Raising a lower bound a few operators at a time: one Si–C σ bond and one Si–H σ bond of silirane

Silirane (C₂H₆Si, SMILES C1C[SiH2]1, with its heavy atoms numbered from the left). Bond lengths in Å: C1–Si 1.88; Si–H8 1.45. We keep 4 electrons in 4 atom-centred combinations of RHF/6-31G orbitals, and freeze the other 28. They are 1 = sp(Si→H8), 2 = s(H8), 3 = sp(C1→Si), 4 = sp(Si→C1).

Let a_p and b_p remove an up and a down electron from orbital p, and E_pq = a_p†a_q + b_p†b_q. Then H = Σ h_pq E_pq + ½ Σ (pq|rs) (E_pq E_rs − δ_qr E_ps) is defined by these rounded integrals, with h_pq = h_qp and (pq|rs) = (qp|rs) = (rs|pq). Any others are set to zero. That can drop small repulsion integrals, apart from their mean field, which we add to h. With that and the rounding, this H is only a model of the active space. Energies are in millihartree.
h11 = −1292, h22 = −1357, h33 = −1318, h44 = −1264, h12 = −329, h13 = −5, h14 = −136, h23 = −10, h24 = −2, h34 = −272
(11|11) = 480, (11|22) = 394, (11|33) = 262, (11|44) = 388, (22|22) = 812, (22|33) = 198, (22|44) = 285, (33|33) = 711, (33|44) = 354, (44|44) = 450
(12|12) = 12, (13|13) = 3, (14|14) = 49, (24|24) = 4, (34|34) = 13
(11|12) = 18, (11|13) = 3, (11|14) = 19, (11|24) = −4, (22|12) = 8, (22|13) = 4, (22|14) = 15, (22|24) = −20, (22|34) = −4, (33|12) = −8, (33|13) = −19, (33|14) = 24, (33|24) = 7, (33|34) = 7, (44|12) = −2, (44|13) = −2, (44|14) = 31, (44|24) = 5, (44|34) = 23
(12|14) = 2, (12|24) = −2, (12|34) = −2, (13|14) = −5, (14|34) = 6

E₀ is the lowest energy of this finite-basis H for N↑ = 2 up and N↓ = 2 down electrons. Write u_p = a_p†a_p and d_p = b_p†b_p for the occupations. ⟨H⟩ is linear in the moments, the expectation values of normal-ordered products, which make up the reduced density matrices (RDMs). As H is real, we can take the state to be real, so that a product and its adjoint have the same moment. We also average every state over exchanging up and down, so that ⟨d1⟩ = ⟨u1⟩ and so on. Minimizing ⟨H⟩ over all values of the moments that meet a chosen set of necessary conditions is a semidefinite program, and gives a lower bound (the variational 2-RDM method, or bootstrap).

The N-representability conditions that we impose are:
- Sum rules: ⟨(N↑ − 2)X⟩ = ⟨(N↓ − 2)X⟩ = 0, where X is 1, a_p†a_q or b_p†b_q.
- Products of occupations have the moments of some probability distribution over determinants. Any other moment has the box bounds ±0.5.
- The square O†O has ⟨O†O⟩ ≥ 0 for every real combination O of the operators in a chosen basis, so that their moment matrix ⟨A†B⟩ is positive semidefinite. It has a block for each way of changing N↑ and N↓, up to exchanging them: a†a (with b†b and 1), a†b, aa, ba, a†a†, a†b†, a and a†. Complete blocks give the P (pair), Q (hole pair) and G (particle–hole) conditions.

This H is small enough to diagonalize, so we do that first. To make a trial state, we take the main kets of the exact lowest state, and optimize and round their amplitudes. This trial state, which we don't normalize, gives an upper bound. In its kets, pq creates the singlet pair a_p†b_q† + a_q†b_p†, and pp creates a_p†b_p†.
ψ = 100|12 34⟩ + 99|12 33⟩ + 89|22 33⟩ + 89|22 34⟩ + 76|11 33⟩ + 75|11 34⟩ + 63|12 44⟩ + 58|22 44⟩ + 47|11 44⟩ − 9|11 23⟩ + 7|13 22⟩ − 7|23 44⟩ + 5|24 33⟩ − 4|11 24⟩ − 4|13 44⟩ + 3|14 22⟩ + 3|14 23⟩
Its energy is U ≈ −4333.106, and its correlation energy, counted from the determinant of its most occupied natural orbitals, is 24. The orbitals hold 0.93, 1.07, 1.17 and 0.82 electrons, each rounded separately. By the gap we mean U minus the lower bound, and by a gain or loss a rise or fall of the lower bound. We also solve with complete blocks beforehand, and use that bound and E₀ to judge our progress and decide when to stop.

We start from an empty basis, and add 21 operators by a quick search that, after each solve, takes the candidate with the highest estimated gain per operator. That gives this basis:
Block aa: a2a1, a3a2, a4a2
Block ba: b1a1, b2a1, b4a1, b1a2, b2a2, b4a4
Block a†b†: all but a2†b1†, a2†b3†, a2†b4† and a3†b1†
The bound is then −4460.9.

At each step we look for single operators or small groups that would rule out the current minimizer, and shortlist them, mainly by cheap estimates that use ψ. We try each candidate by solving again, and keep the one that raises the bound most per operator. Those that we show or work through are picked afterwards: the winner, and a sample that favours large gains and violations. Choices are made before rounding, and ties or very near ties are broken arbitrarily. Gains, losses and computed bounds follow from the rounded gaps, so a very small gain or loss shows as zero. Moments, matrix entries, weights and other diagnostics are each rounded from unrounded values, so they can disagree in the last digits, or show as zero when small. Numbers are computed in floating point unless they are called proved. Proved bounds are rounded outwards, and the windows between them come from the printed numbers, as do percentages. By the minimizer we mean the optimal moments, taken near their analytic centre if they aren't unique.

The dual solution is a certificate: it writes ⟨H⟩ as the bound plus nonnegative terms, such as weighted squares. A term's slack is its value in ψ, so the slacks add up to the gap and show where the bound, or ψ, falls short. In a tight certificate, an operator's square can therefore have a large weight only if the operator nearly annihilates ψ. A certificate's split into squares isn't unique, so squares that we quote in different places can come from different splits.

Step 1. The gap is 127.8. We try 23 candidates, and show 13.
(a) The minimizer has ⟨a1†b2†b4a2⟩ = 0.5 (0.00 in ψ; coefficient −8 in ⟨H⟩, counting every term with this moment), ⟨u1⟩ = 0.51, ⟨u2⟩ = 0.57, ⟨u4⟩ = 0.35, ⟨u1d2⟩ = 0.35, ⟨u2d4⟩ = 0.17, ⟨a1†a4⟩ = 0.14, ⟨d2a1†a4⟩ = 0.07 and ⟨a1†b2†b1a2⟩ = 0.35. For O = a2†b1† − 0.9 a4†b2† − 0.6 a1†b2†,
⟨O†O⟩ = 1.36[1 − ⟨u1⟩ − ⟨u2⟩ + ⟨u1d2⟩] + 0.81[1 − ⟨u2⟩ − ⟨u4⟩ + ⟨u2d4⟩] − 1.8⟨a1†b2†b4a2⟩ − 1.2⟨a1†b2†b1a2⟩ + 1.08[⟨d2a1†a4⟩ − ⟨a1†a4⟩] = 0.37 + 0.20 − 0.90 − 0.42 − 0.08 = −0.83, against 0.26 in ψ.
Adding a2†b1† would constrain ⟨a1†b2†b4a2⟩ and ⟨a1†a2⟩, whose box-bound terms have slack 4 + 1 = 5. It gains 17.6.
(b) The minimizer has ⟨u1a2†a4⟩ = 0.5 (−0.02 in ψ; coefficient −24 in ⟨H⟩), ⟨u1u2⟩ = 0.10, ⟨u1u4⟩ = 0.24 and ⟨a2†a4⟩ = 0. For O = a1†a2† − 0.7 a1†a4†,
⟨O†O⟩ = [1 − ⟨u1⟩ − ⟨u2⟩ + ⟨u1u2⟩] + 0.49[1 − ⟨u1⟩ − ⟨u4⟩ + ⟨u1u4⟩] − 1.4[⟨u1a2†a4⟩ − ⟨a2†a4⟩] = 0.02 + 0.19 − 0.70 = −0.49, against 0.17 in ψ.
Adding a1†a2† and a1†a4† would constrain ⟨u1a2†a4⟩, whose box-bound term has slack 23. They gain 19.9.
(c) For O = b4a2 − 0.8 b2a1,
⟨O†O⟩ = ⟨u2d4⟩ + 0.64⟨u1d2⟩ − 1.6⟨a1†b2†b4a2⟩ = 0.17 + 0.22 − 0.80 = −0.41, against 0.41 in ψ.
Adding b4a2 would constrain ⟨a1†b2†b4a2⟩, whose box-bound term has slack 4. It gains 25.8.
Gains from other candidates: a4a1 → 21.6; b3a1 → 22.6; b4a2 and b2a4 → 37.6; b1a3 → 8.8; b1a4 → 25.6; b3a4 → 0.4; a1†a2†, a1†a4† and a2†a4† → 35.4; a2†a3† and a3†a4† → 18.0; a2†b4† → 9.4; a3†b1† → 22.2.
We keep b4a2, which takes a pair from s(H8) and sp(Si→C1). The operator b4a2 − 1.1 b4a1 takes an electron from the antibonding combination of s(H8) and sp(Si→H8), φ2 − 1.1φ1 (where φ_p is orbital p), which holds only 0.010 up electrons. So its square averages to only 0.0087 in ψ, against 0.22 for b4a2 alone. The new certificate has b4a2 in the square of b4a1 − 0.85 b4a2 − 0.38 b1a1 + 0.03 b2a1 + …, with weight 175, and its cross terms with b4a2 supply all of the coefficient −8 of ⟨a1†b2†b4a2⟩ in ⟨H⟩.

Step 2. The gap is 102.0. We try 22 candidates, and show 11.
Terms with most slack, taking at most one from each block: the square of a4†b1† + 0.79 a1†b4† + 0.62 a1†b1† + 0.54 a3†b3† + … with weight 51 has 34; 52(0.5 + ⟨u3a2†a4⟩) has 27.
(a) The minimizer has ⟨a2†b4†b2a4⟩ = −0.5 (0.01 in ψ; coefficient 8 in ⟨H⟩) and ⟨u2d4⟩ = 0.20. For O = b4a2 + b2a4,
⟨O†O⟩ = 2⟨u2d4⟩ + 2⟨a2†b4†b2a4⟩ = 0.40 − 1.00 = −0.60, against 0.46 in ψ.
Adding b2a4 would constrain ⟨a2†b4†b2a4⟩, whose box-bound term has slack 4. It gains 11.8.
(b) The minimizer has ⟨a1†b4†b1a4⟩ = −0.30 (−0.01 in ψ; coefficient 98 in ⟨H⟩), ⟨a1†b4†b2a4⟩ = 0.28 (0.00 in ψ; coefficient 0 in ⟨H⟩), ⟨u1d4⟩ = 0.18 and ⟨d4a1†a2⟩ = 0.18. For O = b1a4 + 0.9 b4a1 − 0.8 b4a2,
⟨O†O⟩ = 1.81⟨u1d4⟩ + 0.64⟨u2d4⟩ + 1.8⟨a1†b4†b1a4⟩ − 1.6⟨a1†b4†b2a4⟩ − 1.44⟨d4a1†a2⟩ = 0.33 + 0.13 − 0.54 − 0.45 − 0.26 = −0.79, against 0.19 in ψ.
Adding b1a4 gains 27.7.
(c) The minimizer has ⟨u1a2†a4⟩ = 0.49 (−0.02 in ψ; coefficient −24 in ⟨H⟩), ⟨u1⟩ = 0.49, ⟨u2⟩ = 0.57, ⟨u4⟩ = 0.37, ⟨u1u2⟩ = 0.06, ⟨u1u4⟩ = 0.27 and ⟨a2†a4⟩ = −0.01. For O = a1†a2† − 0.7 a1†a4†,
⟨O†O⟩ = [1 − ⟨u1⟩ − ⟨u2⟩ + ⟨u1u2⟩] + 0.49[1 − ⟨u1⟩ − ⟨u4⟩ + ⟨u1u4⟩] − 1.4[⟨u1a2†a4⟩ − ⟨a2†a4⟩] = 0.00 + 0.20 − 0.70 = −0.50, against 0.17 in ψ.
Adding a1†a2† and a1†a4† gains 25.0.
Gains from other candidates: a3a1 → 8.2; a4a1 → 22.5; a4a3 → 25.0; b1a3 → 23.5; b3a3 → 6.8; a2†a3† and a3†a4† → 18.0; a2†b1† → 6.6; a3†b1† → 5.0.
We keep b1a4, which takes a pair from sp(Si→H8) and sp(Si→C1). The new certificate has b1a4 in the square of b4a1 − 0.81 b4a2 + 0.4 b2a2 + 0.15 b1a4 + …, with weight 194, and its cross terms with b1a4 supply 57 of the coefficient 98 of ⟨a1†b4†b1a4⟩ in ⟨H⟩.

Step 3. The gap is 74.3. We try 23 candidates, and show 12.
Slack in each block or other part of the certificate, leaving out any that rounds to zero: box bounds 47, aa 3, ba 3, a†b† 21.
Terms with most slack: 52(0.5 + ⟨u3a2†a4⟩) has 27; the square of a3†b3† + 0.59 a1†b1† + 0.56 a4†b4† − 0.51 a3†b2† + … with weight 168 has 11.
(a) The minimizer has ⟨a1†b3†b1a3⟩ = −0.5 (0.01 in ψ; coefficient 6 in ⟨H⟩), ⟨a1†b3†b4a2⟩ = 0.5 (0.24 in ψ; coefficient −8 in ⟨H⟩), ⟨u1d3⟩ = 0.28, ⟨u2d4⟩ = 0.21 and ⟨a1†b3†b2a4⟩ = 0.00. For O = b3a1 − 0.8 b4a2 + 0.7 b1a3,
⟨O†O⟩ = 1.49⟨u1d3⟩ + 0.64⟨u2d4⟩ − 1.6⟨a1†b3†b4a2⟩ + 1.4⟨a1†b3†b1a3⟩ − 1.12⟨a1†b3†b2a4⟩ = 0.42 + 0.13 − 0.80 − 0.70 + 0.00 = −0.95, against 0.18 in ψ.
Adding b3a1 and b1a3 would constrain ⟨a1†b3†b1a3⟩ and ⟨a1†b3†b4a2⟩, whose box-bound terms have slack 3 + 2 = 5. They gain 11.3, and separately they gain 8.0 and 6.0.
(b) The minimizer has ⟨u3a1†a2⟩ = 0.5 (0.29 in ψ; coefficient −32 in ⟨H⟩), ⟨u3⟩ = 0.55, ⟨u1u3⟩ = 0.16 and ⟨u2u3⟩ = 0.40. For O = b2†b3 + 0.8 b1†b3,
⟨O†O⟩ = [⟨u3⟩ − ⟨u2u3⟩] + 0.64[⟨u3⟩ − ⟨u1u3⟩] − 1.6⟨u3a1†a2⟩ = 0.15 + 0.25 − 0.80 = −0.40, against 0.015 in ψ.
Adding b1†b3 and b2†b3 would constrain ⟨u3a1†a2⟩, whose box-bound term has slack 5. They gain 5.8.
Gains from other candidates: a4a1 → 22.1; a4a3 → 25.0; b3a1, b1a3 and b2a4 → 15.3; b1a3 → 6.0; b3a3 → 7.0; b2a4 → 3.9; b3a4 → 3.4; a2†a3† and a3†a4† → 17.6; a2†b4† → 10.0; a3†b1† → 7.7.
We keep a4a3, which takes a pair from sp(C1→Si) and sp(Si→C1).

In tables, O combines the new operators, and perhaps some already in the basis, so that its square has a negative average at the minimizer.

Step 4. The gap is 49.3. We try 22 candidates, and show 10.
Slack by part: box bounds 20.1, aa 4.5, ba 3.5, a†b† 21.2.
The off-diagonal moments that lower the minimizer's energy most, relative to ψ, are ⟨a1†a4⟩ = 0.09 (0.03 in ψ; coefficient −544 in ⟨H⟩), ⟨a3†a4⟩ = 0.5 (0.480 in ψ; coefficient −1088 in ⟨H⟩) and ⟨u3a1†a2⟩ = 0.5 (0.29 in ψ; coefficient −32 in ⟨H⟩).
The minimizer has ⟨a1†b3†b1a3⟩ = −0.5 (0.01 in ψ; coefficient 6 in ⟨H⟩), ⟨a1†b3†b4a2⟩ = 0.5 (0.24 in ψ; coefficient −8 in ⟨H⟩), ⟨u1⟩ = 0.51, ⟨u2⟩ = 0.56, ⟨u3⟩ = 0.55, ⟨u4⟩ = 0.38, ⟨u1d3⟩ = 0.29, ⟨u2d4⟩ = 0.21 and ⟨a1†b3†b2a4⟩ = 0.00. For O = a3†b1† + 0.7 a1†b3† − 0.7 a4†b2†,
⟨O†O⟩ = 1.49[1 − ⟨u1⟩ − ⟨u3⟩ + ⟨u1d3⟩] + 0.49[1 − ⟨u2⟩ − ⟨u4⟩ + ⟨u2d4⟩] + 1.4⟨a1†b3†b1a3⟩ − 1.4⟨a1†b3†b4a2⟩ − 0.98⟨a1†b3†b2a4⟩ = 0.34 + 0.13 − 0.70 − 0.70 + 0.00 = −0.93, against 0.14 in ψ.
Adding a3†b1† would constrain ⟨a1†b3†b1a3⟩, ⟨a1†b3†b4a2⟩ and ⟨a3†a4⟩, whose box-bound terms have slack 3.0 + 2.1 + 1.6 = 6.7. It gains 7.1.
Other candidates:
add | O | ⟨O†O⟩ | in ψ | gain
a4†a1, a4†a2 | a4†a1 − 0.8 a4†a2 | −0.29 | 0.016 | 4.2
b1†b3, b2†b3 | b2†b3 + 0.8 b1†b3 | −0.39 | 0.015 | 5.9
a3a1 | a4a2 − 0.9 a3a1 | −0.70 | 0.016 | 12.7
b3a1, b1a3 | b3a1 − 0.8 b4a2 + 0.7 b1a3 | −0.93 | 0.18 | 10.4
b1a3 | b1a4 − 0.8 b1a3 − 0.3 b1a1 | −0.064 | 0.022 | 5.1
b2a4 | b4a2 + b2a4 | −0.58 | 0.46 | 3.9
a1†a3†, a2†a4† | a1†a3† − 0.9 a2†a4† | −0.70 | 0.016 | 3.0
a2†b1† | a1†b2† − a2†b1† | −0.13 | 0.002 | 7.8
a2†b4† | a2†b4† − 0.7 a1†b3† + 0.7 a4†b2† | −0.88 | 0.19 | 10.1
We keep a3a1, which takes a pair from sp(Si→H8) and sp(C1→Si). The operator a3a1 − 0.9 a3a2 takes an electron from the antibonding combination of sp(Si→H8) and s(H8), φ1 − 0.9φ2, which holds only 0.010 up electrons. So its square averages to only 0.0094 in ψ, against 0.27 for a3a1 alone. The new certificate has a3a1 in the square of a4a3 + 0.84 a3a1 − 0.82 a3a2 − 0.27 a4a2 + …, with weight 18, and its cross terms with a3a1 supply −24 of the coefficient −32 of ⟨u3a1†a2⟩ in ⟨H⟩.

Step 5. The gap is 36.6. We try 22 candidates, and show 9.
Off the diagonal, the energy is lowered most by ⟨a1†a4⟩ = 0.07 (0.03 in ψ; coefficient −544 in ⟨H⟩), ⟨a3†a4⟩ = 0.5 (0.480 in ψ; coefficient −1088 in ⟨H⟩) and ⟨a2†b4†b2a4⟩ = −0.5 (0.01 in ψ; coefficient 8 in ⟨H⟩).
The minimizer has ⟨u3d3⟩ = 0.19 (0.29 in ψ), ⟨u4d4⟩ = 0.081 (0.12 in ψ) and ⟨a3†b3†b4a4⟩ = 0.161. For O = b4a4 − 0.7 b3a3,
⟨O†O⟩ = ⟨u4d4⟩ + 0.49⟨u3d3⟩ − 1.4⟨a3†b3†b4a4⟩ = 0.081 + 0.093 − 0.225 = −0.051, against 0.0026 in ψ.
Adding b3a3 gains 4.9.
Other candidates:
add | O | ⟨O†O⟩ | in ψ | gain
a2†a4, b1†b3, b2†b4 | b2†b4 + 0.7 a2†a4 + 0.6 b1†b3 | −1.1 | 0.12 | 6.2
a4a1 | a4a1 − 0.9 a3a2 | −0.62 | 0.024 | 5.7
b3a1 | b4a2 − 0.9 b3a1 | −0.46 | 0.020 | 5.8
b2a4 | b4a2 + b2a4 | −0.57 | 0.46 | 4.0
b3a4 | b4a4 − 0.6 b3a4 + 0.5 b1a1 − 0.3 b1a2 | −0.053 | 0.0050 | 3.1
a1†a4†, a2†a3† | a2†a3† − 0.9 a1†a4† | −0.62 | 0.024 | 2.7
a2†b4† | a2†b4† − 0.7 a1†b3† + 0.7 a4†b2† | −0.88 | 0.19 | 9.3
a3†b1† | a1†b3† + a3†b1† | −0.55 | 0.46 | 6.8
We keep a2†b4†, which puts a pair into s(H8) and sp(Si→C1). The operator a2†b4† + 0.9 a1†b4† puts an electron into the bonding combination of s(H8) and sp(Si→H8), φ2 + 0.9φ1, which already holds 0.99 up electrons. So its square averages to only 0.010 in ψ, against 0.28 for a2†b4† alone. The new certificate has a2†b4† in the square of a2†b4† + 0.92 a1†b4† − 0.43 a1†b2† − 0.29 a1†b1† + …, with weight 82.

Step 6. The gap is 27.32. We try 22 candidates.
Slack by part: box bounds 5.6, aa 1.6, ba 2.7, a†b† 17.4.
Off the diagonal, the energy is lowered most by ⟨a3†a4⟩ = 0.5 (0.480 in ψ; coefficient −1088 in ⟨H⟩), ⟨a1†a4⟩ = 0.053 (0.030 in ψ; coefficient −544 in ⟨H⟩), ⟨a1†b1†b4a4⟩ = −0.03 (0.00 in ψ; coefficient 98 in ⟨H⟩) and ⟨a1†b3†b1a3⟩ = −0.5 (0.01 in ψ; coefficient 6 in ⟨H⟩).
As a check, we then solve for each operator not yet in block aa, with these gains: a4a1 → 5.02.
And for each not yet in block ba: b3a1 → 2.71; b3a2 → 2.06; b1a3 → 2.90; b2a3 → 2.26; b3a3 → 4.17; b4a3 → 3.76; b2a4 → 0.03; b3a4 → 3.05.
And for each not yet in block a†b†: a2†b1† → 3.48; a2†b3† → 0.85; a3†b1† → 3.60.
The best of these is also the best of our candidates. We keep a4a1, which takes a pair from sp(Si→H8) and sp(Si→C1). The operator a4a1 − 0.8 a3a1 takes an electron from the antibonding combination of sp(Si→C1) and sp(C1→Si), φ4 − 0.8φ3, which holds only 0.012 up electrons. So its square averages to only 0.0092 in ψ, against 0.19 for a4a1 alone. The new certificate has a4a1 in the square of a4a1 − 0.94 a3a1 + 0.31 a4a2 − 0.13 a3a2 + …, with weight 31, and its cross terms with a4a1 supply all of the coefficient −8 of ⟨a1†a4†a3a2⟩ in ⟨H⟩.

If a square averages to −v at the minimizer, forcing it up to zero should raise the bound by about kv²/2, where k is its stiffness. A new operator often gains more than that, since it allows other squares too. One extra solve gives the stiffness of every square: 1/k = gᵀ(∇²Φ)⁻¹g, where g is the gradient of that average with respect to the independent moments, and Φ = −μ Σ log det is the interior-point solver's barrier, summed over the blocks and scalar inequalities, at the central path's point with μ = gap/200. These estimates can be a poor guide, so we leave them out at steps where box bounds account for much of the gap.

Step 7. The gap is 22.30. We try 22 candidates, and show 10.
Terms with most slack: the square of a3†b3† + 0.62 a4†b4† + 0.61 a1†b1† + 0.49 a4†b3† + … with weight 236 has 7; 6.0(0.5 + ⟨a1†b3†b1a3⟩) has 3.0; the square of b4a1 − 0.84 b4a2 − 0.39 b1a1 + 0.37 b1a2 + … with weight 112 has 1.8.
(a) The minimizer has ⟨a1†b3†b1a3⟩ = −0.5 (0.01 in ψ; coefficient 6 in ⟨H⟩) and ⟨u1d3⟩ = 0.28. For O = b3a1 + b1a3,
⟨O†O⟩ = 2⟨u1d3⟩ + 2⟨a1†b3†b1a3⟩ = 0.56 − 1.00 = −0.44, against 0.57 in ψ.
Adding b3a1 and b1a3 would give the enlarged matrix the lowest eigenvalue −0.38, whose eigenvector's square has stiffness 350, which suggests a gain of 25, except that a gain can't exceed the gap. They gain 4.99, and separately they gain 1.06 and 1.51.
(b) The minimizer has ⟨a1†b1†b4a4⟩ = −0.028 (0.001 in ψ; coefficient 98 in ⟨H⟩), ⟨a1†b1†b4a3⟩ = 0.044 (0.00 in ψ; coefficient −20 in ⟨H⟩), ⟨u4d4⟩ = 0.084 (0.12 in ψ), ⟨u1d1⟩ = 0.18, ⟨u1d2⟩ = 0.31, ⟨u3d4⟩ = 0.33, ⟨d1a1†a2⟩ = 0.224, ⟨d4a3†a4⟩ = 0.180, ⟨a1†b2†b4a3⟩ = −0.01 and ⟨a1†b2†b4a4⟩ = −0.005. For O = b4a4 + 0.7 b1a1 − 0.6 b4a3 − 0.5 b2a1,
⟨O†O⟩ = ⟨u4d4⟩ + 0.49⟨u1d1⟩ + 0.36⟨u3d4⟩ + 0.25⟨u1d2⟩ + 1.4⟨a1†b1†b4a4⟩ − 1.2⟨d4a3†a4⟩ − ⟨a1†b2†b4a4⟩ − 0.84⟨a1†b1†b4a3⟩ − 0.7⟨d1a1†a2⟩ + 0.6⟨a1†b2†b4a3⟩ = 0.369 (diagonal) − 0.450 (cross terms) = −0.081, against 0.0042 in ψ.
Adding b4a3 would give eigenvalue −0.046 and stiffness 1800, so we expect 1.9. It gains 4.11.
(c) The minimizer has ⟨u1⟩ = 0.48 and ⟨u1u3⟩ = 0.28. For O = a3†a1 + b3†b1,
⟨O†O⟩ = 2[⟨u1⟩ − ⟨u1u3⟩] + 2⟨a1†b3†b1a3⟩ = 0.40 − 1.00 = −0.60, against 0.40 in ψ.
Adding a3†a1 and b3†b1 would give eigenvalue −0.30 and stiffness 240, so we expect 11. They gain 1.79.
Gains from other candidates: a1†a3 and b1†b3 → 1.22; a1†b1, a3†b3 and a4†b4 → 4.17; a2†b3 and a2†b4 → 0.72; b3a2 → 2.02; b2a4 → 0.01; b3a4 → 3.61; a3†b1† → 2.70.
We keep b4a3, which takes a pair from sp(C1→Si) and sp(Si→C1). The operator b4a3 − 1.2 b4a4 takes an electron from the antibonding combination of sp(C1→Si) and sp(Si→C1), φ3 − 1.2φ4, which holds only 0.012 up electrons. So its square averages to only 0.017 in ψ, against 0.29 for b4a3 alone. The new certificate has b4a3 in the square of b4a4 − 0.67 b2a1 + 0.63 b1a2 − 0.57 b4a3 + …, with weight 184.

Step 8. The gap is 18.19. We try 22 candidates, and show 10.
(a) The minimizer has ⟨u3d3⟩ = 0.244 (0.29 in ψ), ⟨d3a3†a4⟩ = 0.310 (0.293 in ψ; coefficient 28 in ⟨H⟩) and ⟨u3d4⟩ = 0.320. For O = b3a3 − 0.9 b4a3,
⟨O†O⟩ = ⟨u3d3⟩ + 0.81⟨u3d4⟩ − 1.8⟨d3a3†a4⟩ = 0.244 + 0.259 − 0.558 = −0.055, against 0.0038 in ψ.
Adding b3a3 would give eigenvalue −0.046 and stiffness 2400, so we expect 2.5. It gains 4.11.
(b) The minimizer has ⟨d2a1†a3⟩ = −0.022 (0.000 in ψ; coefficient 16 in ⟨H⟩) and ⟨a1†b2†b3a2⟩ = 0 (−0.019 in ψ; coefficient 0 in ⟨H⟩). For A = a1†b2†, B = a2†b1†, C = a3†b2† and D = a4†b1†,
⟨A†A⟩ = 1 − ⟨u1⟩ − ⟨u2⟩ + ⟨u1d2⟩ = 0.305
⟨A†B⟩ = ⟨a1†b2†b1a2⟩ = 0.309, ⟨B†B⟩ = 1 − ⟨u1⟩ − ⟨u2⟩ + ⟨u1d2⟩ = 0.305
⟨A†C⟩ = −⟨a1†a3⟩ + ⟨d2a1†a3⟩ = −0.025, ⟨B†C⟩ = ⟨a1†b2†b3a2⟩ = 0, ⟨C†C⟩ = 1 − ⟨u2⟩ − ⟨u3⟩ + ⟨u2d3⟩ = 0.192
⟨A†D⟩ = ⟨a1†b2†b1a4⟩ = 0.015, ⟨B†D⟩ = −⟨a2†a4⟩ + ⟨d1a2†a4⟩ = −0.004, ⟨C†D⟩ = ⟨a1†b4†b3a2⟩ = 0.231, ⟨D†D⟩ = 1 − ⟨u1⟩ − ⟨u4⟩ + ⟨u1d4⟩ = 0.29
So O = A − B + 0.9C − 0.7D has ⟨O†O⟩ = −0.073, against 0.015 in ψ.
Adding a2†b1† would give eigenvalue −0.029 and stiffness 1.5, so we expect less than 0.01. It gains 0.17. The new minimizer satisfies this square mainly by moving ⟨a1†b2†b3a2⟩ from 0 to −0.035.
(c) The minimizer has ⟨a1†b3†b1a3⟩ = −0.5 (0.01 in ψ; coefficient 6 in ⟨H⟩), ⟨u1⟩ = 0.47, ⟨u3⟩ = 0.58 and ⟨u1d3⟩ = 0.29. For O = a1†b3† + a3†b1†,
⟨O†O⟩ = 2[1 − ⟨u1⟩ − ⟨u3⟩ + ⟨u1d3⟩] + 2⟨a1†b3†b1a3⟩ = 0.48 − 1.00 = −0.52, against 0.46 in ψ.
Adding a3†b1† would give eigenvalue −0.38 and stiffness 290, so we expect 21, except that a gain can't exceed the gap. It gains 2.66.
Gains from other candidates: a3†a1, a4†a2 and b3†b1 → 2.52; a3†a1 and b3†b1 → 1.81; a3†a1, b3†b1 and b4†b2 → 2.52; a1†b1 and a3†b3 → 1.08; a1†b1, a3†b3 and a4†b4 → 3.34; b3a1 → 0.65; b3a1 and b1a3 → 5.02.
We keep b3a3, which takes a pair from sp(C1→Si). To see why b4a3 and b3a3 go together, note that b4a3|12 34⟩ = b3a3|12 33⟩. These kets have amplitudes 100 and 99 in ψ, so they cancel in b4a3 − b3a3. Its square averages to 0.0007 in ψ, against 0.29 for b4a3 alone. The new certificate has b3a3 in the square of b3a3 − 0.76 b4a3 + 0.58 b1a1 − 0.57 b2a2 + …, with weight 171.

Step 9. The gap is 14.08. We try 22 candidates, and show 8.
Terms with most slack: 6.0(0.5 + ⟨a1†b3†b1a3⟩) has 3.0; the square of a1†b3† − 0.76 a4†b2† − 0.73 a4†b1† − 0.68 a2†b4† + … with weight 53 has 2.2; the square of b4a1 − 0.86 b4a2 + 0.32 b2a2 − 0.24 b2a1 + … with weight 185 has 1.7.
(a) The minimizer has ⟨a1†b3†b1a3⟩ = −0.5 (0.01 in ψ; coefficient 6 in ⟨H⟩), ⟨u1⟩ = 0.47, ⟨u3⟩ = 0.59, ⟨u1d1⟩ = 0.16 and ⟨u3d3⟩ = 0.29. For O = a1†b1 − a3†b3,
⟨O†O⟩ = [⟨u1⟩ − ⟨u1d1⟩] + [⟨u3⟩ − ⟨u3d3⟩] + 2⟨a1†b3†b1a3⟩ = 0.31 + 0.30 − 1.00 = −0.39, against 0.60 in ψ.
Adding a1†b1 and a3†b3 would give eigenvalue −0.19 and stiffness 510, so we expect 9.2. They gain 1.16.
(b) The minimizer has ⟨u1d3⟩ = 0.28. For O = a1†b3† + a3†b1†,
⟨O†O⟩ = 2[1 − ⟨u1⟩ − ⟨u3⟩ + ⟨u1d3⟩] + 2⟨a1†b3†b1a3⟩ = 0.44 − 1.00 = −0.56, against 0.46 in ψ.
Adding a3†b1† would give eigenvalue −0.37 and stiffness 280, so we expect 19, except that a gain can't exceed the gap. It gains 2.78.
Gains from other candidates: a1†a3 and b1†b3 → 1.15; a3†a1 and b3†b1 → 1.88; a1†b1, a3†b3 and a4†b4 → 4.19; b3a1 and b1a3 → 4.63; b3a2 → 0.64; b2a3 → 0.64.
We keep a3†b1†, which puts a pair into sp(Si→H8) and sp(C1→Si). Note that a3†b1†|12 34⟩ = −a4†b1†|12 33⟩. These kets have amplitudes 100 and 99 in ψ, so they cancel in a3†b1† + a4†b1†. Its square averages to 0.020 in ψ, against 0.22 for a3†b1† alone. The new certificate has a3†b1† in the square of a3†b1† + 0.58 a3†b2† + 0.55 a4†b1† + 0.13 a4†b2† + …, with weight 76.

Step 10. The gap is 11.30. We try 24 candidates, and show 12.
Slack by part: determinants 0.3, aa 0.9, ba 2.7, a†b† 7.4.
(a) The minimizer has ⟨a1†b3†b1a4⟩ = 0.06 (0.00 in ψ; coefficient −20 in ⟨H⟩), ⟨a1†b3†b1a3⟩ = −0.08 (0.01 in ψ; coefficient 6 in ⟨H⟩), ⟨u1d3⟩ = 0.28, ⟨u1d4⟩ = 0.17, ⟨d1a3†a4⟩ = 0.22 and ⟨a1†b4†b1a4⟩ = −0.03. For O = b4a1 + b1a4 − 0.9 b3a1 − 0.9 b1a3,
⟨O†O⟩ = 2⟨u1d4⟩ + 1.62⟨u1d3⟩ + 2⟨a1†b4†b1a4⟩ − 3.6⟨d1a3†a4⟩ − 3.6⟨a1†b3†b1a4⟩ + 1.62⟨a1†b3†b1a3⟩ = 0.34 + 0.45 − 0.06 − 0.79 − 0.22 − 0.13 = −0.41, against 0.026 in ψ.
Adding b3a1 and b1a3 would give eigenvalue −0.11 and stiffness 300, so we expect 1.8. They gain 2.10, and separately they gain 1.73 and 1.56.
(b) The minimizer has ⟨a1†b3†b1a4⟩ = 0.058 (0.00 in ψ; coefficient −20 in ⟨H⟩), ⟨a1†b4†b1a4⟩ = −0.027 (−0.005 in ψ; coefficient 98 in ⟨H⟩), ⟨u1d4⟩ = 0.175 (0.188 in ψ), ⟨u1d3⟩ = 0.284 and ⟨d1a3†a4⟩ = 0.222. For O = b4a1 − 0.8 b3a1 + 0.4 b1a4,
⟨O†O⟩ = 1.16⟨u1d4⟩ + 0.64⟨u1d3⟩ − 1.6⟨d1a3†a4⟩ + 0.8⟨a1†b4†b1a4⟩ − 0.64⟨a1†b3†b1a4⟩ = 0.203 + 0.182 − 0.355 − 0.022 − 0.037 = −0.029, against 0.036 in ψ.
Adding b3a1 would give eigenvalue −0.021 and stiffness 3400, so we expect 0.75. It gains 1.73.
Gains from other candidates: a1†b1 and a2†b1 → 1.95; a3†b3 and a3†b4 → 1.47; a3†b4 and a4†b3 → 1.28; b3a1, b1a3 and b2a3 → 2.42; b3a1 and b2a4 → 2.12; b1a3 → 1.56; b2a3 → 0.44; b3a4 → 0.09; a2†b1† → 0.00; a2†b3† → 0.00.
We keep b3a1, which takes a pair from sp(Si→H8) and sp(C1→Si). Note that b4a1|12 34⟩ = b3a1|12 33⟩. These kets have amplitudes 100 and 99 in ψ, so they cancel in b4a1 − b3a1. Its square averages to 0.020 in ψ, against 0.19 for b4a1 alone. The new certificate has b3a1 in the square of b3a1 − 0.85 b4a1 − 0.54 b3a3 − 0.43 b4a2 + …, with weight 124.

Steps 11 to 14, showing only what we keep:
step | gap | add | O | ⟨O†O⟩ | in ψ | gain
11 | 9.57 | a3†b4, a4†b4 | a3†b4 + 0.6 a4†b4 | −0.010 | 0.0012 | 3.04
12 | 6.53 | b1a3 | b4a1 + b1a4 − 0.7 b3a1 − 0.7 b1a3 | −0.10 | 0.022 | 0.55
13 | 5.98 | a4†b3 | a4†b3 − a4†b4 | −0.0020 | 0.0010 | 0.51
14 | 5.47 | a2†b2 | a4†b3 − a4†b4 − 0.2 a2†b2 | −0.0090 | 0.011 | 0.40

Step 15. The gap is 5.07. We try 19 candidates, and show 6.
Terms with most slack: the square of b4a1 − 0.68 b4a2 + 0.45 b1a4 + 0.41 b3a3 + … with weight 74 has 1.2; the square of a4†b1† − 0.92 a2†b2† + 0.88 a1†b4† + 0.76 a4†b2† + … with weight 37 has 1.0.
Off the diagonal, the energy is lowered most by ⟨a1†a4⟩ = 0.033 (0.030 in ψ; coefficient −544 in ⟨H⟩), ⟨a1†b1†b4a4⟩ = −0.004 (0.001 in ψ; coefficient 98 in ⟨H⟩) and ⟨a1†a3†a4a2⟩ = 0.30 (0.23 in ψ; coefficient −8 in ⟨H⟩).
Gains from some candidates: a1†b1 → 0.03; a2†b1 → 0.05; b3a2 → 0.03; b2a3 → 0.03; b2a4 → 0.01; a2†b3† → 0.00.
A larger group can help where its members can't. So when progress is slow, we may also add many of a block's operators at once, and repeatedly drop those that the certificate needs least. Of the groups along the way that are small enough for one step (never over 14) and keep over 15% of the gain that the pruning starts with, we take the one that gains most per operator. Blocks that are hardly violated or lack fewer than four operators are left out. A dash means that the operators added gain too little to be worth pruning, or that pruning left no such group.
block | lowest eigenvalue if complete | missing operators | gain from all | group left by pruning | its gain | per operator
a†a | −0.080 | 33 | 3.20 | 1, u2, u3, b1†b2, b2†b1, d2 | 1.32 | 0.22
a†b | −0.029 | 12 | 0.57 | a1†b2, a1†b3, a2†b1, a2†b3, a3†b2, a4†b2 | 0.48 | 0.080
ba | −0.030 | 4 | 0.05 | – | – | –
We keep the constant, u2, u3, b1†b2, b2†b1 and d2.

Steps 16 to 25, showing only what we keep:
step | gap | add | O | ⟨O†O⟩ | in ψ | gain
16 | 3.75 | a1†b1 | a3†b4 − 0.8 a1†b1 − 0.8 a2†b2 + 0.6 a4†b4 | −0.050 | 0.0037 | 0.78
17 | 2.967 | d1 | d1 + 0.9 b2†b1 − 0.7 b1†b2 − 0.63 d2 − 0.3 u2 − 0.1 u3 | −0.0011 | 0.0021 | 0.249
18 | 2.718 | u1 | (no short one found with round coefficients and a sizeable violation) | – | – | 0.145
19 | 2.573 | a2†b1 | a2†b1 + a3†b4 + 0.7 a1†b1 + 0.6 a4†b3 | −0.016 | 0.0034 | 0.083
20 | 2.490 | b2a3 | b2a2 − 0.9 b1a2 − 0.9 b1a4 + 0.7 b2a3 | −0.026 | 0.014 | 0.132
21 | 2.358 | d3, b3†b4 | (no short one found with round coefficients and a sizeable violation) | – | – | 0.155
22 | 2.203 | b4†b3 | d3 − 0.64 d2 − 0.6 b1†b2 − 0.55 b3†b4 + 0.44 b4†b3 + 0.2 u3 | −0.0033 | 0.0080 | 0.109
23 | 2.094 | a1†b2 | a3†b4 − 0.9 a1†b2 − 0.8 a2†b2 + 0.6 a4†b3 | −0.0088 | 0.0018 | 0.090
24 | 2.004 | a3†b2 | a1†b2 + 0.9 a2†b2 + 0.9 a3†b4 + 0.6 a4†b3 − 0.1 a3†b2 | −0.0035 | 0.00086 | 0.062
25 | 1.942 | a3†b3 | a2†b1 − 0.9 a3†b3 − 0.9 a4†b4 − 0.8 a2†b2 | −0.023 | 0.0010 | 0.086

At step 19 we also tried adding many operators at once and pruning them, but got no better small group. With 32 operators added, the bound is −4334.962 and the gap is 1.856. We stop here to keep the program small.

To judge what completing one block would gain, we can add up kv²/2 over the negative eigenvectors that it would have at the last minimizer:
block | lowest eigenvalue | Σ kv²/2 | gain
a†a | −0.010 | 0.59 | 0.902
a†b | −0.0026 | 0.071 | 0.133
ba | −0.0032 | 0.027 | 0.024
a†a† | 0 | 0 | 0.000
a†b† | −0.0027 | 0.016 | 0.020
Completing every block, which gives all of P, Q and G, would leave a gap of 0.862. Adding the T1 and T2 conditions as well, ⟨O†O + OO†⟩ ≥ 0 for every cubic O, would leave 0.359.

To see which of the first 18 choices still matter, we take each out of the final basis in turn:
operators | gain when added | loss if removed now
b4a2 | 25.8 | 0.131
b1a4 | 27.7 | 0.033
a4a3 | 25.0 | 4.11
a3a1 | 12.7 | 2.21
a2†b4† | 9.3 | 0.062
a4a1 | 5.02 | 0.027
b4a3 | 4.11 | 0.734
b3a3 | 4.11 | 0.343
a3†b1† | 2.78 | 0.022
b3a1 | 1.73 | 0.029
a3†b4, a4†b4 | 3.04 | 0.574
b1a3 | 0.55 | 0.044
a4†b3 | 0.51 | 0.156
a2†b2 | 0.40 | 0.079
1, u2, u3, b1†b2, b2†b1, d2 | 1.32 | 2.81
a1†b1 | 0.78 | 0.278
d1 | 0.249 | 0.247
u1 | 0.145 | 0.131

The sum-of-squares certificate for the conditions that we chose, rounded to rational numbers and verified in exact arithmetic, proves E₀ ≥ −4334.962. These are some of its main squares:
weight | operator | slack
314 | a2†b2† + 0.83 a1†b2† − 0.16 a2†b4† − 0.11 a1†b4† + … | 0.28
285 | b4a3 − 0.93 b3a3 − 0.11 b4a4 − 0.1 b4a1 + … | 0.30
227 | a1†b2 + 0.69 a2†b2 − 0.38 a1†b1 − 0.23 a2†b1 + … | 0.12
204 | b2a1 − 0.71 b2a2 − 0.25 b1a1 − 0.18 b1a2 + … | 0.09
188 | d2 − 0.81 b2†b1 + 0.68 b1†b2 − 0.9 + … | 0.25
173 | a4†b4† + 0.52 a3†b4† + 0.48 a4†b3† + 0.17 a1†b1† + … | 0.06

With the trial state, we have proved −4334.962 ≤ E₀ ≤ −4333.105, a window of 1.857, or 7.7% of ψ's correlation energy. Our earlier diagonalization gave E₀ ≈ −4333.464, so the lower bound is off by 1.498 and the upper by 0.359.